Order of two Bloch levels at M in a hexagonal lattice with space group P6₃22

A particle in the infinite continuum has H = −∇² + V, with

V = 0.3 C₁ − 0.2 C₂ − 0.2 C₃
C₁ = cos x + cos y + cos(x − y)
C₂ = [sin(2x − y) − sin(x − 2y) − sin(x + y)] cos z
C₃ = [sin x − sin y − sin(x − y)] sin 3z

The coordinates are the phases bᵢ·r of the cell's reciprocal basis, so ∇² = ∂x² + ∂x∂y + ∂y² + 0.25∂z², with energies in units of ħ²b₁²/2m. Reciprocal vectors G = (h, j, l) have integer entries, and |G|² = h² + hj + j² + 0.25l².

At Bloch vector k = (1/2, 0, 0), sector A is odd under (x, y, z) → (−x, −x + y, −z) and (−x, −y, z + π). Sector B is even under (−x, −x + y, −z) and (−x, −y, z + π). Bound their lowest levels, E_A and E_B, and Δ = E_B − E_A.

Bounds are rounded outwards (lower ones down, upper ones up), and each term in a sum's upper bound is rounded up. Percentages, and bounds on Δ for this V, come from the printed numbers.

Term by term V ≥ −(0.3×3 + 0.2×3 + 0.2×3) = −2.1, and subdividing the cell proves V ≥ v = −0.97.

Sector A has symmetrized waves of kinetic energy 0.25, 0.5, 1, …, of which ten are needed.

function | kinetic energy t | mean square
f₁ = sin(x/2) | 0.25 | 1/2
f₂ = sin(3x/2 − y) + sin(x/2 + y) | 1.75 | 1
f₃ = cos(3x/2 − y) cos z − cos(x/2 + y) cos z | 2 | 1/2
f₄ = sin(3x/2) | 2.25 | 1/2
f₅ = cos(x/2) sin 3z | 2.5 | 1/4
f₆ = cos(x/2 − y) sin 3z | 3 | 1/4
f₇ = cos(3x/2 − 2y) cos z − cos(x/2 − 2y) cos z | 3.5 | 1/2
f₈ = cos(3x/2 − y) sin 3z + cos(x/2 + y) sin 3z | 4 | 1/2
f₉ = cos(3x/2) sin 3z | 4.5 | 1/4
f₁₀ = cos(5x/2 − y) cos z − cos(3x/2 + y) cos z | 5 | 1/2

C₁f₁ = −(1/2) f₁ + (1/2) f₂ + (1/2) f₄
C₂f₁ = (1/2) f₃ + (1/2) f₇ − (1/2) f₁₀
C₃f₁ = (1/2) f₅ − f₆ + (1/2) f₈ − (1/2) f₉
Vf₁ = −0.15 f₁ + 0.15 f₂ − 0.1 f₃ + 0.15 f₄ − 0.1 f₅ + 0.2 f₆ − 0.1 f₇ − 0.1 f₈ + 0.1 f₉ + 0.1 f₁₀

So f₁ has energy θ = 0.25 − 0.15 = 0.1, and squared couplings (after normalization) w₂ = 0.15²×2 = 0.045, w₃ = 0.1² = 0.01, w₄ = 0.15² = 0.0225, w₅ = 0.1²/2 = 0.005, w₆ = 0.2²/2 = 0.02, w₇ = 0.1² = 0.01, w₈ = 0.1² = 0.01, w₉ = 0.1²/2 = 0.005 and w₁₀ = 0.1² = 0.01. W = V − v is nonnegative with mean 0.82 in f₁, so Cauchy–Schwarz gives W ≥ |Wf₁⟩⟨Wf₁|/⟨f₁, Wf₁⟩ (Aronszajn). This rank-one term lifts the lowest level of −∇² + v from −0.72 to at least E, for any E between that and the next level, −0.47, at which Σ w/(t + v − E) ≤ 0.82²/(E + 0.72) − 0.82. At E = −0.48 the left side is 0.045/1.26 + 0.01/1.51 + 0.0225/1.76 + 0.005/2.01 + 0.02/2.51 + 0.01/3.01 + 0.01/3.51 + 0.005/4.01 + 0.01/4.51 ≤ 0.036 + 0.007 + 0.013 + 0.003 + 0.008 + 0.004 + 0.003 + 0.002 + 0.003 = 0.079 and the right is at least 1.981, so E_A ≥ −0.48. V averages 0 in f₂, so f₁ + u f₂ has energy (0.1 + 0.6 u + 3.5 u²)/(1 + 2 u²), and u = −0.089 gives E_A ≤ 0.08.

Sector B starts at t = 0.25, 0.5, 0.75, …, of which ten are needed.

function | t | mean square
g₁ = cos(x/2) | 0.25 | 1/2
g₂ = cos(x/2 − y) | 0.75 | 1/2
g₃ = cos(3x/2 − y) + cos(x/2 + y) | 1.75 | 1
g₄ = sin(3x/2 − y) cos z − sin(x/2 + y) cos z | 2 | 1/2
g₅ = cos(3x/2) | 2.25 | 1/2
g₆ = sin(x/2) sin 3z | 2.5 | 1/4
g₇ = sin(3x/2 − 2y) cos z + sin(x/2 − 2y) cos z | 3.5 | 1/2
g₈ = sin(3x/2 − y) sin 3z + sin(x/2 + y) sin 3z | 4 | 1/2
g₉ = sin(3x/2) sin 3z | 4.5 | 1/4
g₁₀ = sin(5x/2 − y) cos z − sin(3x/2 + y) cos z | 5 | 1/2

C₁g₁ = (1/2) g₁ + g₂ + (1/2) g₃ + (1/2) g₅
C₂g₁ = (1/2) g₄ − (1/2) g₇ + (1/2) g₁₀
C₃g₁ = (1/2) g₆ − (1/2) g₈ + (1/2) g₉
Vg₁ = 0.15 g₁ + 0.3 g₂ + 0.15 g₃ − 0.1 g₄ + 0.15 g₅ − 0.1 g₆ + 0.1 g₇ + 0.1 g₈ − 0.1 g₉ − 0.1 g₁₀

Here θ = 0.25 + 0.15 = 0.4, and w₂ = 0.3² = 0.09, w₃ = 0.15²×2 = 0.045, w₄ = 0.1² = 0.01, w₅ = 0.15² = 0.0225, w₆ = 0.1²/2 = 0.005, w₇ = 0.1² = 0.01, w₈ = 0.1² = 0.01, w₉ = 0.1²/2 = 0.005 and w₁₀ = 0.1² = 0.01. Now W has mean 1.12, and E = −0.48 lies between −0.72 and −0.47. The sum is 0.09/0.26 + 0.045/1.26 + 0.01/1.51 + 0.0225/1.76 + 0.005/2.01 + 0.01/3.01 + 0.01/3.51 + 0.005/4.01 + 0.01/4.51 ≤ 0.347 + 0.036 + 0.007 + 0.013 + 0.003 + 0.004 + 0.003 + 0.002 + 0.003 = 0.418, against 1.12²/0.24 − 1.12 ≥ 4.106, so E_B ≥ −0.48. V averages 0 in g₂, so g₁ + u g₂ has energy (0.4 + 0.6 u + 0.75 u²)/(1 + u²), and u = −0.57 gives E_B ≤ 0.23.

So far −0.56 ≤ Δ ≤ 0.71, which leaves the order open. Now let P project on a sector's n functions of least kinetic energy, listed above or not. Ritz's upper bound ignores the rest. Schur's lower bound keeps the couplings to them, but lowers V to −0.97 among them. Aronszajn's lowers W = V + 0.97 ≥ 0 to WP(PWP)⁻¹PW, and also bounds the second level, which Temple's inequality needs.

sector | n | Ritz (upper) | Schur | Aronszajn | Temple | (upper − best lower)/splitting | time
A | 1 | 0.10 | −0.48 | −0.48 | no bound | 397% | 3 ms
A | 3 | 0.100 | −0.009 | 0.003 | −0.816 | 66% | 3 ms
A | 8 | 0.069 | 0.029 | 0.031 | −0.163 | 26% | 3 ms
A | 18 | 0.0485 | 0.0389 | 0.0393 | −0.0379 | 6.3% | 4 ms
A | 41 | 0.04096 | 0.04081 | 0.04081 | 0.03816 | 0.10% | 8 ms
A | 92 | 0.0408371 | 0.0408293 | 0.0408294 | 0.0406044 | 0.0053% | 22 ms
A | 204 | 0.04082986 | 0.04082983 | 0.04082983 | 0.04082898 | 2.1×10⁻⁵% | 92 ms
B | 1 | 0.40 | −0.48 | −0.48 | no bound | 603% | 4 ms
B | 3 | 0.23 | 0.01 | 0.02 | no bound | 144% | 4 ms
B | 7 | 0.222 | 0.168 | 0.173 | −2.805 | 34% | 4 ms
B | 17 | 0.201 | 0.182 | 0.183 | −0.385 | 12% | 6 ms
B | 38 | 0.18721 | 0.18677 | 0.18677 | 0.16017 | 0.30% | 10 ms
B | 84 | 0.186845 | 0.186828 | 0.186828 | 0.185095 | 0.012% | 24 ms
B | 186 | 0.18682960 | 0.18682955 | 0.18682955 | 0.18682192 | 3.4×10⁻⁵% | 85 ms

Hence 0.14599969 ≤ Δ ≤ 0.14599977, and A is lower. Among all the levels at this k (uncertified), E_A is band 1 and E_B is band 2.

First-order perturbation theory gives Δ = 0.3. Second order gives 0.1 − 0.045/1.5 − 0.01/1.75 − 0.0225/2 − 0.005/2.25 − 0.02/2.75 − 0.01/3.25 − 0.01/3.75 − 0.005/4.25 − 0.01/4.75 ≈ 0.0345 for A, which is provably too low, by about 4.3% of |Δ|. For B it gives 0.4 − 0.09/0.5 − 0.045/1.5 − 0.01/1.75 − 0.0225/2 − 0.005/2.25 − 0.01/3.25 − 0.01/3.75 − 0.005/4.25 − 0.01/4.75 ≈ 0.1618, which is provably too low, by about 17% of |Δ|.

By Hellmann–Feynman, ⟨C⟩ is a level's slope in that term's amplitude. The means in the converged states are uncertified, and the last column is proved.

term | mean in f₁ | in state A | in g₁ | in state B | Δ without the term
C₁ | −1/2 | −0.71 | 1/2 | −0.57 | [0.00706, 0.00707]
C₂ | 0 | 0.09 | 0 | 0.10 | [0.146, 0.147]
C₃ | 0 | 0.16 | 0 | 0.16 | [0.145, 0.146]